Effective mass along ∇y from the ground state's density, in an orthorhombic lattice with space group Pmm2

In the infinite continuum, H = −∇² + (∇²√ρ)/√ρ has ground state √ρ, where

ρ = 1 + 0.25 C₁ − 0.25 C₂ + 0.2 C₃ + 0.2 C₄
C₁ = cos x
C₂ = cos z
C₃ = cos x cos y
C₄ = cos x sin z

The coordinates are the phases of the reciprocal basis vectors, in which ∇² = ∂x² + 1.5∂y² + 2∂z². For small k along ∇y the lowest band is φ|k|². Bound φ = m/m*, which is also a mean-field condensate's superfluid fraction at this density.

Bounds are rounded outwards (lower ones down, upper ones up). Percentages come from the printed numbers.

For periodic u, the state √ρ exp(iκ(y + u)) has energy κ²J, where J = ⟨ρ|∇(y + u)|²⟩ is a mean over the cell. The best u is exact to order κ², so φ = min J/1.5. Subdividing the cell proves 0.22 ≤ ρ ≤ 1.78, so φ ≥ 0.22. By Cauchy–Schwarz, any conserved current also gives a lower bound. A uniform one gives φ ≥ 1/⟨1/ρ⟩ ≥ 0.89, and straight streamlines (Leggett) the mean of each line's harmonic mean, φ ≥ 0.98. At fixed y, ρ averages to 1, so no u(y) improves on φ ≤ 1.

Any u has a residual r = ∇·ρ∇(y + u), and correcting it would lower J by exactly ⟨r (−∇·ρ∇)⁻¹ r⟩. Replacing ρ there by its extremes puts the minimum between J − R/0.22 and J − R/1.78, where R = ⟨r (−∇²)⁻¹ r⟩. These eight waves are needed, with −∇²f = tf:

wave | t | mean square
f₁ = cos x sin y | 2.5 | 1/4
f₂ = sin y | 1.5 | 1/2
f₃ = sin y sin z | 3.5 | 1/4
f₄ = cos x sin y cos z | 4.5 | 1/8
f₅ = cos 2x sin y | 5.5 | 1/4
f₆ = sin 2y | 6 | 1/2
f₇ = cos 2x sin y sin z | 7.5 | 1/8
f₈ = cos 2x sin 2y | 10 | 1/4

∇y·∇C₁ = 0, ∇y·∇C₂ = 0, ∇y·∇C₃ = −1.5 f₁ and ∇y·∇C₄ = 0. So u = 0 has r = −0.3 f₁ and R = 0.3²×(1/4)/2.5 ≈ 0.009000, giving 0.9727 ≤ φ ≤ 0.9967, which gains nothing from below. Next vary u in f₁.

−∇·(C₁∇f₁) = (3/4) f₂ + (7/4) f₅
−∇·(C₂∇f₁) = (5/2) f₄
−∇·(C₃∇f₁) = (3/4) f₆ + (5/4) f₈
−∇·(C₄∇f₁) = (3/4) f₃ + (7/4) f₇

With coefficient c₁, J = 1.5 + 0.15 c₁ + 0.625 c₁². Near its minimum, u = −0.12 f₁ has J ≈ 1.49100 and
r = 0.0225 f₂ + 0.018 f₃ − 0.075 f₄ + 0.0525 f₅ + 0.018 f₆ + 0.042 f₇ + 0.03 f₈.
Then R ≈ 0.000552 (its largest parts being 31% from f₂, 28% from f₄ and 23% from f₅), so 0.9923 ≤ φ ≤ 0.9938. The best u has the symmetry of ∇y·∇ρ, and all such waves up to a cutoff give:

symmetrized waves in u | J/1.5 ≤ | φ ≥ | φ ≤ | width/(1 − φ) | time
2 with t ≤ 2.5 | 0.9939 | 0.9926 | 0.9938 | 19% | 1 ms
6 with t ≤ 4.5 | 0.99375 | 0.99303 | 0.99366 | 9.8% | 1 ms
15 with t ≤ 9 | 0.99360 | 0.99345 | 0.99358 | 2.0% | 1 ms
34 with t ≤ 15 | 0.9935567 | 0.9935471 | 0.9935555 | 0.13% | 1 ms
78 with t ≤ 25.5 | 0.99355379 | 0.99355299 | 0.99355369 | 0.011% | 2 ms
172 with t ≤ 44 | 0.99355353 | 0.99355348 | 0.99355352 | 0.00062% | 4 ms

So 1.00648830 ≤ m*/m ≤ 1.00648835. Second order in ρ − 1 gives 1 − 0.009000/1.5, which is provably too high, by about 6.9% of 1 − φ. Along ∇x, φ lies in [0.95917, 0.95918], so that direction is heavier. Along ∇z, φ lies in [0.95979, 0.95980], so that direction is heavier.

Changing the modulation gives:

ρ | second order | certified φ
1 + 0.125 C₁ − 0.125 C₂ + 0.1 C₃ + 0.1 C₄ | 0.99850 | [0.99847, 0.99848]
1 − 0.25 C₂ + 0.2 C₃ + 0.2 C₄ | 0.99400 | [0.99381, 0.99382]
1 + 0.25 C₁ + 0.2 C₃ + 0.2 C₄ | 0.99400 | [0.99370, 0.99371]
1 + 0.25 C₁ − 0.25 C₂ + 0.2 C₄ | 1 | 1
1 + 0.25 C₁ − 0.25 C₂ + 0.2 C₃ | 0.99400 | [0.99360, 0.99361]